Frustrating spins 1/2 on a polyhedron of 5 triangles and 3 pentagons

All 9 sites have spin s = 1/2. H = Σ J Sᵢ·Sⱼ over 15 bonds:
J = 1 on 1–6, 2–8, 3–4, 4–5, 4–9, 5–6, 6–7, 7–8, 8–9
J = x on 1–2, 1–3, 2–3, 5–7, 5–9, 7–9
As x rises from 0, bound the first point x* at which the ground state's total spin changes.

Bounds are rounded outwards (lower ones down, upper ones up), and the intercepts and slopes of the states' lines are rounded up. Percentages come from the printed bounds.

Write H = A + xB. For x ≤ 0, Lieb–Mattis applies to the sublattices {1,2,3,5,7,9} and {4,6,8}, of spins 6×1/2 = 3 and 3×1/2 = 3/2, so S = 3/2. Let E be the lowest energy with S = 3/2, and F that of the other 4 sectors. Certified diagonalization (<0.1 s) gives, at x = 0:
S | multiplets | energy ≥ | slope ⟨B⟩ ≤
1/2 | 42 | −3.246 | −0.202
3/2 | 48 | −3.610 | 1.171
5/2 | 27 | −2.151 | 1.315
7/2 | 8 | −0.117 | 1.501
9/2 | 1 | 2.249 | 1.501

Split B into solvable pieces, with S(…) summing spins:
  0.5 S(1,2,3)² ≥ 0.5×(1/2)×(3/2) = 0.375
  0.5 S(5,7,9)² ≥ 0.5×(1/2)×(3/2) = 0.375
Subtract the squares' s(s+1) terms, 3×0.75 = 2.25. So B ≥ 0.375 + 0.375 − 2.25 = −1.5. By Weyl, F ≥ −3.246 − 1.5x while E's state at x = 0 gives E ≤ −3.609 + 1.171x, so x* ≥ 0.363/2.671 ≥ 0.135.

E and F are concave, so they lie above their chords and below their states' lines ⟨A⟩ + x⟨B⟩. The spin holds while one of E's lines is under F's chords, and has changed once one of F's lines is under E's chords. A coarse scan first finds the spin changed at x = 0.5, so start there.
x = 0.5: E ≥ −3.095 with line −3.511 + 0.835x, and F ≥ −3.448 (S = 1/2) with line −3.09 − 0.714x.
  −3.609 + 1.171x minus F's chord is −0.363 at 0 and 0.4245 at 0.5, so x* ≥ 0.5×0.363/0.7875 ≥ 0.230.
  S = 1/2's line from x = 0, −3.245 − 0.202x, minus E's chord is 0.365 at 0 and −0.251 at 0.5, so x* ≤ 0.5×0.365/0.616 ≤ 0.297.
x = 0.25: E ≥ −3.332 with line −3.592 + 1.045x, and F ≥ −3.315 (S = 1/2) with line −3.221 − 0.375x.
  [0, 0.25] is safe: at worst, at 0.25, −3.330 < −3.315.
  −3.592 + 1.045x minus F's chord is −0.01575 at 0.25 and 0.3785 at 0.5, so x* ≥ 0.25 + 0.25×0.01575/0.39425 ≥ 0.2599.
  −3.221 − 0.375x minus E's chord is 0.01725 at 0.25 and −0.3135 at 0.5, so x* ≤ 0.25 + 0.25×0.01725/0.33075 ≤ 0.2631.
x = 0.265: E ≥ −3.3157 with line −3.5898 + 1.0345x, and F ≥ −3.3207 (S = 1/2) with line −3.217 − 0.3907x.
  −3.5898 + 1.0345x minus F's chord is −0.016175 at 0.25 and 0.0050425 at 0.265, so x* ≥ 0.25 + 0.015×0.016175/0.0212175 ≥ 0.2614.
  −3.217 − 0.3907x minus E's chord is 0.017325 at 0.25 and −0.0048355 at 0.265, so x* ≤ 0.25 + 0.015×0.017325/0.0221605 ≤ 0.2618.

So 0.2614 ≤ x* ≤ 0.2618. The width is 0.15% of the lower end, and Weyl's bound reached 52% of that end. To first order in x, S = 1/2 would cross at (−3.246 + 3.61)/(1.171 + 0.202) ≈ 0.265. Classical spins start to cant near 0.189. Further diagonalization finds a ground state with S = 1/2 at x = 0.263, 0.5, 1, 1.5, 2, 3, 5 and 10.